Casimir bounds for Cu₁₂ as a triangular orthobicupola

All 12 sites are Cu²⁺ (s = 1/2). H = Σ J Sᵢ·Sⱼ over 24 bonds (model values, cm⁻¹):
J = 30 on the path 1–2–…–6, 1–6, 1–7, 1–10, 2–7, 2–10, 3–8, 3–11, 4–8, 4–11, 5–9, 5–12, 6–9, 6–12, 7–8, 7–9, 8–9, 10–11, 10–12, 11–12
Bound E₀, the lowest of its 4096 energies, by splitting H into solvable pieces.

Bounds are rounded outwards (lower ones down, upper ones up). Gaps, the slack and its shares come from the printed numbers.

If H is a sum of pieces, E₀ is at least the sum of their lowest eigenvalues. S(A) sums the spins on the sites A, so S(A)² = Σ s(s+1) + 2Σ Sᵢ·Sⱼ. Two such spins of sizes a and b, coupled to c (written a ⊗ b → c), have S(A)·S(B) = [c(c+1) − a(a+1) − b(b+1)]/2. Images are under the 12 symmetries generated by (1 2)(3 6)(4 5)(8 9)(11 12), (7 10)(8 11)(9 12) and (1 4)(2 3)(5 6)(7 8)(10 11).

Minimizing each bond, E₀ ≥ −24×30×(1/2)×(1/2 + 1) = −540. That would need S₁·S(2,6,7,10) = −4×0.75 = −3, below its minimum −1.5.

A star is a site with some of its neighbours. A linear program shares the couplings among stars:
  15 S₁·S(2,6,7,10) ≥ −15×(1/2)×(2 + 1) = −22.5 [6 images]
  15 S₇·S(1,2,8,9) ≥ −15×(1/2)×(2 + 1) = −22.5 [6 images]
Pairs in several pieces get their full J: 2×15 = 30 on 1–2, 1–6, 1–7, 7–8 (and pairs equivalent by symmetry). So E₀ ≥ −6×22.5 − 6×22.5 = −270. No weights do better: ⟨Sᵢ·Sⱼ⟩ = −0.25 on 1–2, 1–7, 1–10, 2–7, 2–10, 3–4, 3–8, 3–11, 4–8, 4–11, 5–6, 5–9, 5–12, 6–9, 6–12; −0.75 on 1–6, 2–3, 4–5; −0.5 on 7–8, 7–9, 8–9, 10–11, 10–12, 11–12 obeys all such inequalities at this energy. But it makes S(7,8,9)² = 2.25 + 2×(−3×0.5) = −0.75, below its minimum 0.75.

Adding triangles:
  15 S₁·S(6,7,10) ≥ −15×(1/2)×(3/2 + 1) = −18.75 [6 images]
  7.5 S(1,2,7)² ≥ 7.5×(1/2)×(3/2) = 5.625; likewise S(1,2,10)², S(3,4,8)², S(3,4,11)², S(5,6,9)² and S(5,6,12)²
  15 S(7,8,9)² ≥ 15×(1/2)×(3/2) = 11.25; likewise S(10,11,12)²
Pairs in several pieces get their full J: 2×15 = 30 on 1–2, 1–6, 1–7 (and pairs equivalent by symmetry). Subtract the squares' s(s+1) terms, 225×0.75 = 168.75. So E₀ ≥ −6×18.75 + 6×5.625 + 2×11.25 − 168.75 = −225. Bicliques such as S(1,2)·S(7,10) gain nothing.

S(A)², S(B)² and S(A)·S(B) commute, so mixed pieces are solvable too, bonded or not:
  −(135/91) S₁·S(2,3,8,9,11) + (45/182) S(2,3,8,9,11)² is least at 1/2 ⊗ 3/2 → 2: −(135/91)×(3/4) + (45/182)×(15/4) = −135/728 [12 images]
  −(45/182) S(1,2,7)·S(3,11,12) + (135/728) S(1,2,7)² + (15/364) S(3,11,12)² is least at 1/2 ⊗ 3/2 → 2: −(45/182)×(3/4) + (135/728)×(3/4) + (15/364)×(15/4) = 45/416 [12 images]
  −(20/91) S(1,4)·S(5,6,9,12) + (10/91) S(5,6,9,12)² is least at 1 ⊗ 1 → 2: −(20/91)×1 + (10/91)×2 = 0 [3 images]
  (1340/91) S₁·S(2,6,7,10) + (335/182) S(2,6,7,10)² is least at 1/2 ⊗ 2 → 3/2: (1340/91)×(−3/2) + (335/182)×6 = −1005/91 [6 images]
  (870/91) S₇·S(1,2,8,9) + (435/364) S(1,2,8,9)² is least at 1/2 ⊗ 2 → 3/2: (870/91)×(−3/2) + (435/364)×6 = −1305/182 [6 images]
  (1335/364) S(7,8,9)² ≥ (1335/364)×(1/2)×(3/2) = 4005/1456; likewise S(10,11,12)²
  −(60/13) S₁·S₉ ≥ −(60/13)×(1/2)×(1/2) = −15/13 [12 images]
  −(870/91) S₇·S₁₀ ≥ −(870/91)×(1/2)×(1/2) = −435/182; likewise S₈·S₁₁ and S₉·S₁₂
Pairs in several pieces get their full J: 2×1340/91 + 2×435/182 + 4×135/364 + 20/91 − 4×135/91 = 30 on 1–2; 335/91 − 20/91 − 2×45/182 − 2×135/91 = 0 on 1–3; 2×1340/91 + 4×45/91 − 2×20/91 − 4×45/182 = 30 on 1–6; 1340/91 + 870/91 + 335/91 + 2×45/91 + 2×135/364 + 20/91 + 15/182 = 30 on 1–7; 435/182 + 2×45/91 + 15/182 − 2×45/182 − 2×135/91 = 0 on 1–8; 335/91 + 435/182 + 2×45/91 − 20/91 − 3×45/182 − 135/91 − 60/13 = 0 on 1–9; 2×870/91 + 1335/182 + 435/182 + 2×45/91 + 2×15/182 = 30 on 7–8; 2×335/91 + 4×45/91 + 20/91 − 870/91 = 0 on 7–10; 2×45/91 − 4×45/182 = 0 on 7–11 (and pairs equivalent by symmetry). Subtract the squares' s(s+1) terms, (10845/91)×(3/4) = 32535/364. So E₀ ≥ −12×135/728 + 12×45/416 − 6×1005/91 − 6×1305/182 + 2×4005/1456 − 12×15/13 − 3×435/182 − 32535/364 = −19575/91.

Any state's mean energy bounds E₀ from above. A collinear state with 3, 4, 6, 7, 10 down frustrates 1–2, 3–4, 5–9, 5–12, 8–9, 11–12 and gives −18×7.5 + 6×7.5 = −90. In a coupled state Sᵢ acts as gᵢS(A) (projection theorem), with g = 1 at first. Joining A to B adds the energy K times the product S(A)·S(B), where K = Σ J gᵢgⱼ over the bonds between them:
  Align S(7,10) to 1: g = 1/2.
  Align S(8,11) to 1: g = 1/2.
  Align S(9,12) to 1: g = 1/2.
  S₄ with S(8,11), 1/2 ⊗ 1 → 1/2: product (0.75 − 0.75 − 2)/2 = −1, K = 2×30×(1/2) = 30, energy −30; g scales by (0.75 − 1)/0.75 = −1/3 and 4/3.
  S₂ with S(4,8,11), 1/2 ⊗ 1/2 → 1: product (2 − 0.75 − 0.75)/2 = 0.25, K = 0, energy 0; g scales by 1/2 and 1/2.
  S(2,4,8,11) with S₃, 1 ⊗ 1/2 → 1/2: product (0.75 − 2 − 0.75)/2 = −1, K = 30×(1/2) + 30×(−1/6) + 2×30×(1/3) = 30, energy −30; g scales by (2 − 1)/0.75 = 4/3 and −1/3.
  S₅ with S(9,12), 1/2 ⊗ 1 → 1/2: product (0.75 − 0.75 − 2)/2 = −1, K = 2×30×(1/2) = 30, energy −30; g scales by (0.75 − 1)/0.75 = −1/3 and 4/3.
  S(2,3,4,8,11) with S(7,10), 1/2 ⊗ 1 → 1/2: product (0.75 − 0.75 − 2)/2 = −1, K = 2×30×(1/2)×(2/3) + 2×30×(4/9)×(1/2) = 100/3, energy −100/3; g scales by (0.75 − 1)/0.75 = −1/3 and 4/3.
  S(2,3,4,7,8,10,11) with S₆, 1/2 ⊗ 1/2 → 1: product (2 − 0.75 − 0.75)/2 = 0.25, K = 0, energy 0; g scales by 1/2 and 1/2.
  S₁ with S(2,3,4,6,7,8,10,11), 1/2 ⊗ 1 → 1/2: product (0.75 − 0.75 − 2)/2 = −1, K = 30×(−1/9) + 30×(1/2) + 2×30×(1/3) = 95/3, energy −95/3; g scales by (0.75 − 1)/0.75 = −1/3 and 4/3.
  S(1,2,3,4,6,7,8,10,11) with S(5,9,12), 1/2 ⊗ 1/2 → 0: product (0 − 0.75 − 0.75)/2 = −0.75, K = 30×(−1/3)×(4/81) + 30×(−1/3)×(2/3) + 2×30×(2/3)×(2/3) + 2×30×(4/9)×(2/3) + 2×30×(−8/81)×(2/3) = 100/3, energy −25.
So E₀ ≤ −3×30 − 100/3 − 95/3 − 25 = −180, with S = 0.

method | certified E₀ | relative gap to −193.98
24 bonds | ≥ −540.00 | 178%
+ 132 stars | ≥ −270.00 | 39%
+ 8 triangles | ≥ −225.00 | 16%
+ 9 bicliques | ≥ −225.00 | 16%
56 pieces as above | ≥ −215.11 | 11%
best mixed pieces found on pairs, ≤ 6 connected sites, stars or bicliques (0.1 s) | ≥ −215.02 | 11%
SDP, ⟨O†O⟩ ≥ 0 for O linear in the spins (10 moments, <0.1 s) | ≥ −335.53 | 73%
SDP, O quadratic (162 moments, 0.4 s) | ≥ −198.21 | 2.2%
collinear | ≤ −90.00 | 54%
coupled | ≤ −180.00 | 7.2%
diagonalization (blocks ≤ 297, <0.1 s) | −193.99 to −193.98 | 0

Uncertified ⟨Sᵢ·Sⱼ⟩, averaged over images, in the ground state (coupled state in brackets): 0.167 (0.148) on 1–2, −0.376 (−0.329) on 1–6, −0.395 (−0.389) on 1–7, −0.182 (−0.132) on 7–8. The last split's slack, −193.98 + 215.11 = 21.13, divides among its pieces by how far their means in that state (from unrounded correlations) exceed their minima:
piece | mean | minimum | share with images
−(60/13) S₁·S₉ | −0.71 | −15/13 | 25%
(1340/91) S₁·S(2,6,7,10) + (335/182) S(2,6,7,10)² | −10.37 | −1005/91 | 19%
(870/91) S₇·S(1,2,8,9) + (435/364) S(1,2,8,9)² | −6.52 | −1305/182 | 18%
(1335/364) S(7,8,9)² | 4.24 | 4005/1456 | 14%
−(135/91) S₁·S(2,3,8,9,11) + (45/182) S(2,3,8,9,11)² | −0.002 | −135/728 | 10%
−(45/182) S(1,2,7)·S(3,11,12) + (135/728) S(1,2,7)² + (15/364) S(3,11,12)² | 0.265 | 45/416 | 9%
−(870/91) S₇·S₁₀ | −2.24 | −435/182 | 2%
−(20/91) S(1,4)·S(5,6,9,12) + (10/91) S(5,6,9,12)² | 0.13 | 0 | 2%
Rounding makes the shares total 99%.

Diagonalization finds S = 0 for the ground state. It puts other total spins, led by 1, above −172.77, so at least 21.21 cm⁻¹ higher.